Effective mass along ∇x from the ground state's density, in a tetragonal lattice with space group P4₂2₁2

In the infinite continuum, H = −∇² + (∇²√ρ)/√ρ has ground state √ρ, where

ρ = 1 + 0.2 C₁ − 0.3 C₂ − 0.4 C₃
C₁ = cos x cos z + cos y cos z
C₂ = sin x sin y cos z
C₃ = cos 2x sin z − cos 2y sin z

The coordinates are the phases of the reciprocal basis vectors, in which ∇² = ∂x² + ∂y² + 1.5∂z². For small k along ∇x the lowest band is φ|k|². Bound φ = m/m*, which is also a mean-field condensate's superfluid fraction at this density.

Bounds and percentage ranges are rounded outwards (lower limits down, upper ones up). Percentages come from the printed numbers.

For periodic u, the state √ρ exp(iκ(x + u)) has energy κ²J, where J = ⟨ρ|∇(x + u)|²⟩ is a mean over the cell. The best u is exact to order κ², so φ = min J. Subdividing the cell proves 0.17 ≤ ρ ≤ 1.83, so φ ≥ 0.17. By Cauchy–Schwarz, any conserved current also gives a lower bound. A uniform one gives φ ≥ 1/⟨1/ρ⟩ ≥ 0.85, and straight streamlines (Leggett) the mean of each line's harmonic mean, φ ≥ 0.92. At fixed x, ρ averages to 1, so no u(x) improves on φ ≤ 1.

Any u has a residual r = ∇·ρ∇(x + u), and correcting it would lower J by exactly ⟨r (−∇·ρ∇)⁻¹ r⟩. Replacing ρ there by its extremes puts the minimum between J − R/0.17 and J − R/1.83, where R = ⟨r (−∇²)⁻¹ r⟩. These 24 waves are needed, with −∇²f = tf:

wave | t | mean square
f₁ = sin x cos z | 2.5 | 1/4
f₂ = cos x sin y cos z | 3.5 | 1/8
f₃ = sin 2x sin z | 5.5 | 1/4
f₄ = sin y | 1 | 1/2
f₅ = sin x cos y | 2 | 1/4
f₆ = sin 2x | 4 | 1/2
f₇ = cos 2x sin y | 5 | 1/4
f₈ = cos x sin 2y | 5 | 1/4
f₉ = sin x sin 2z | 7 | 1/4
f₁₀ = sin y cos 2z | 7 | 1/4
f₁₁ = sin 2x cos 2y | 8 | 1/4
f₁₂ = cos x sin y sin 2z | 8 | 1/8
f₁₃ = sin x cos y cos 2z | 8 | 1/8
f₁₄ = sin 2x cos 2z | 10 | 1/4
f₁₅ = sin 2x cos y sin 2z | 11 | 1/8
f₁₆ = cos 2x sin y cos 2z | 11 | 1/8
f₁₇ = sin x cos 2y sin 2z | 11 | 1/8
f₁₈ = cos x sin 2y cos 2z | 11 | 1/8
f₁₉ = sin 2x cos 2y cos 2z | 14 | 1/8
f₂₀ = sin 3x sin 2z | 15 | 1/4
f₂₁ = sin 4x | 16 | 1/2
f₂₂ = cos 3x sin y sin 2z | 16 | 1/8
f₂₃ = cos x sin 3y sin 2z | 16 | 1/8
f₂₄ = sin 4x cos 2z | 22 | 1/4

∇x·∇C₁ = −f₁, ∇x·∇C₂ = f₂ and ∇x·∇C₃ = −2 f₃. So u = 0 has r = −0.2 f₁ − 0.3 f₂ + 0.8 f₃ and R = 0.2²×(1/4)/2.5 + 0.3²×(1/8)/3.5 + 0.8²×(1/4)/5.5 ≈ 0.036305, giving 0.786 ≤ φ ≤ 0.981, which gains nothing from below. Next vary u in f₁, f₂ and f₃.

−∇·(C₁∇f₁) = (1/2) f₅ + (1/2) f₆ + 2 f₁₃ + (5/4) f₁₄
−∇·(C₂∇f₁) = −(1/2) f₇ + (3/4) f₁₀ − (5/4) f₁₆
−∇·(C₃∇f₁) = −(1/2) f₉ − 2 f₁₇ + (3/2) f₂₀
−∇·(C₁∇f₂) = (1/4) f₄ + (3/4) f₇ + (3/4) f₈ + f₁₀ + (3/2) f₁₆ + (3/2) f₁₈
−∇·(C₂∇f₂) = (1/4) f₆ − (1/2) f₁₁ + (5/8) f₁₄ − (7/8) f₁₉
−∇·(C₃∇f₂) = (3/2) f₁₂ + (7/4) f₂₂ − (7/4) f₂₃
−∇·(C₁∇f₃) = (5/4) f₉ + (7/2) f₁₅ + (9/4) f₂₀
−∇·(C₂∇f₃) = (5/4) f₁₂ − (9/4) f₂₂
−∇·(C₃∇f₃) = −2 f₁₁ + (7/2) f₁₉ + 2 f₂₁ − (11/4) f₂₄

With coefficients c₁, c₂ and c₃, J = 1 + 0.1 c₁ + 0.075 c₂ − 0.4 c₃ + 0.625 c₁² + 0.4375 c₂² + 1.375 c₃². Near its minimum, u = −0.08 f₁ − 0.09 f₂ + 0.15 f₃ has J ≈ 0.9637 and
r = 0.015 f₂ − 0.025 f₃ + 0.0045 f₄ + 0.008 f₅ + 0.00125 f₆ + 0.0255 f₇ + 0.0135 f₈ − 0.0215 f₉ − 0.1065 f₁₁ + 0.00225 f₁₂ + 0.032 f₁₃ + 0.003125 f₁₄ − 0.105 f₁₅ + 0.057 f₁₆ + 0.064 f₁₇ + 0.027 f₁₈ + 0.233625 f₁₉ − 0.1155 f₂₀ + 0.12 f₂₁ − 0.16425 f₂₂ + 0.063 f₂₃ − 0.165 f₂₄.
Then R ≈ 0.00241 (its largest parts being 20% from f₁₉, 19% from f₂₁ and 15% from f₁₁), so 0.949 ≤ φ ≤ 0.963. The best u has the symmetry of ∇x·∇ρ, and all such waves up to a cutoff give:

symmetrized waves in u | J ≤ | φ ≥ | φ ≤ | width/(1 − φ) | time
11 with t ≤ 5.5 | 0.964 | 0.950 | 0.963 | 33% | 0.9 ms
27 with t ≤ 10 | 0.964 | 0.952 | 0.963 | 28% | 18 ms
62 with t ≤ 17.5 | 0.9617 | 0.9585 | 0.9614 | 7.4% | 11 ms
144 with t ≤ 30.5 | 0.96107 | 0.96039 | 0.96101 | 1.6% | 17 ms
318 with t ≤ 51.5 | 0.960923 | 0.960833 | 0.960915 | 0.21% | 22 ms

So 1.040674 ≤ m*/m ≤ 1.040764. Second order in ρ − 1 gives 1 − 0.036305, which is provably too high, by 7.1% to 7.4% of 1 − φ. Along ∇z, φ lies in [0.9580, 0.9581], so that direction is heavier.

Changing the modulation gives:

ρ | second order | certified φ
1 + 0.1 C₁ − 0.15 C₂ − 0.2 C₃ | 0.9909 | [0.9907, 0.9908]
1 − 0.3 C₂ − 0.4 C₃ | 0.9677 | [0.9655, 0.9656]
1 + 0.2 C₁ − 0.4 C₃ | 0.9669 | [0.9644, 0.9645]
1 + 0.2 C₁ − 0.3 C₂ | 0.9928 | [0.9926, 0.9927]